Stability against breakup of α μ⁺ π⁻ μ⁻

Four point charges move in continuous three-dimensional space, with H = Σ pᵢ²/2mᵢ + Σᵢ<ⱼ qᵢqⱼ/rᵢⱼ and ħ = 1. Particles 1 to 4 are α, π⁻, μ⁺, μ⁻, with charges +2, −1, +1, −1 and masses 35.28, 1.321, 1, 1 in muon masses, so that energies are in muonic hartree. Only Coulomb forces act, and nothing decays. E is the bottom of the spectrum, at zero total momentum. Labels such as 12 name groups of particles. Is there a bound state, and by how much?

All bounds are rounded outwards (lower ones down, upper ones up). Percentages come from the printed numbers and, except the first trial function's, are rounded down.

By the HVZ theorem the continuum starts at the lowest breakup into two fragments. A trial energy proves binding only against lower bounds on those. A fragment with no attraction counts as 0, and a pair with attraction −g/r and ν = 1/mᵢ + 1/mⱼ has −g²/(2ν). Triples are bounded below by a verified local energy (Barta) or by their pairs. Upper bounds come from Gaussians or from their own breakups. Rounded outwards:
12 (α π⁻): g = 2, ν = 1/35.28 + 1/1.321, energy [−2.546646, −2.546645]
14 (α μ⁻): g = 2, ν = 1/35.28 + 1, energy [−1.944874, −1.944873]
23 (π⁻ μ⁺): g = 1, ν = 1/1.321 + 1, energy [−0.284576, −0.284575]
34 (μ⁺ μ⁻): g = 1, ν = 2, energy −0.25
123 (α π⁻ μ⁺): [−2.550120, −2.546645], not shown to be below its pair 12
124 (α π⁻ μ⁻): [−3.297420, −3.291605], at least 29% below its pair 12
134 (α μ⁺ μ⁻): [−1.947760, −1.944873], not shown to be below its pair 14
234 (π⁻ μ⁺ μ⁻): [−0.288230, −0.286286], at least 0.60% below its pair 23

The breakups are:
fragments | their charges | energy
124 + 3 | 0, +1 | [−3.297420, −3.291605]
12 + 34 | +1, 0 | [−2.796646, −2.796645]
123 + 4 | +2, −1 | [−2.550120, −2.546645]
14 + 23 | +1, 0 | [−2.229450, −2.229448]
134 + 2 | +2, −1 | [−1.947760, −1.944873]
234 + 1 | −1, +2 | [−0.288230, −0.286286]
13 + 24 | +3, −2 | 0
The lowest is 124 + 3.

A first trial function is exp(−Σ aᵢⱼrᵢⱼ²), with a₁₂ = 1.7, a₁₄ = 0.46, a₂₃ = 6.2×10⁻⁴, a₃₄ = 4.8×10⁻⁴ and the rest zero. Its kinetic energy is (3/2)Σaν ≈ (3/2)(1.7 × 0.7853 + 0.46 × 1.028 + 6.2×10⁻⁴ × 1.757 + 4.8×10⁻⁴ × 2) ≈ 2.71. Each ⟨1/r⟩ is √(8/(πΩ)), where Ω is the pair's resistance in a network of conductances aᵢⱼ: Ω₁₂ = 0.5881, Ω₁₃ = 909.7, Ω₁₄ = 2.173, Ω₂₃ = 909.6, Ω₂₄ = 2.760, Ω₃₄ = 910.0. The potential energy is −2 × 2.081 + 2 × 0.05291 − 2 × 1.083 − 0.05291 + 0.9605 − 0.05290 ≈ −5.37. The total, about −2.66, is 19% short of −3.297420.

Sums of such Gaussians, with every aᵢⱼ locally optimized as a random search adds terms, under a growing cap on their widths, give in ball arithmetic the upper bounds U. Margins are relative, and rounded down.
Gaussians | U | margin below −3.297420 | below −3.291605 (no proof) | seconds
1 | −2.6620 | −19.3% | −19.2% | 0.1
3 | −3.1435 | −4.67% | −4.50% | 0.5
8 | −3.2679 | −0.896% | −0.721% | 1.3
20 | −3.290344 | −0.215% | −0.0384% | 3.0
60 | −3.291605 | −0.177% | 0% | 6.5
200 | −3.291641 | −0.176% | 0.00109% | 20

The best U is 3.6×10⁻⁵ below the fragments' own upper bound, but two upper bounds prove nothing. Binding stays unproved until 124 + 3 can be shown to lie above −3.291641. A separate splitting of H into triples gives E ≥ −3.332, so the binding energy is at most 0.0404.

In the last trial state (⟨1/r⟩ is rounded so as to raise the energy, and ⟨r⟩ is uncertified):
pairs | qᵢqⱼ | ⟨1/r⟩ | ⟨r⟩ | ⟨r⟩ of the pair alone
12 | −2 | 2.3144 | 0.669 | 0.589
13 | +2 | 0.0059563 | 203 | –
14 | −2 | 1.4855 | 1.07 | 0.771
23 | −1 | 0.0059561 | 203 | 2.64
24 | +1 | 1.0166 | 1.34 | –
34 | −1 | 0.0059561 | 203 | 3.00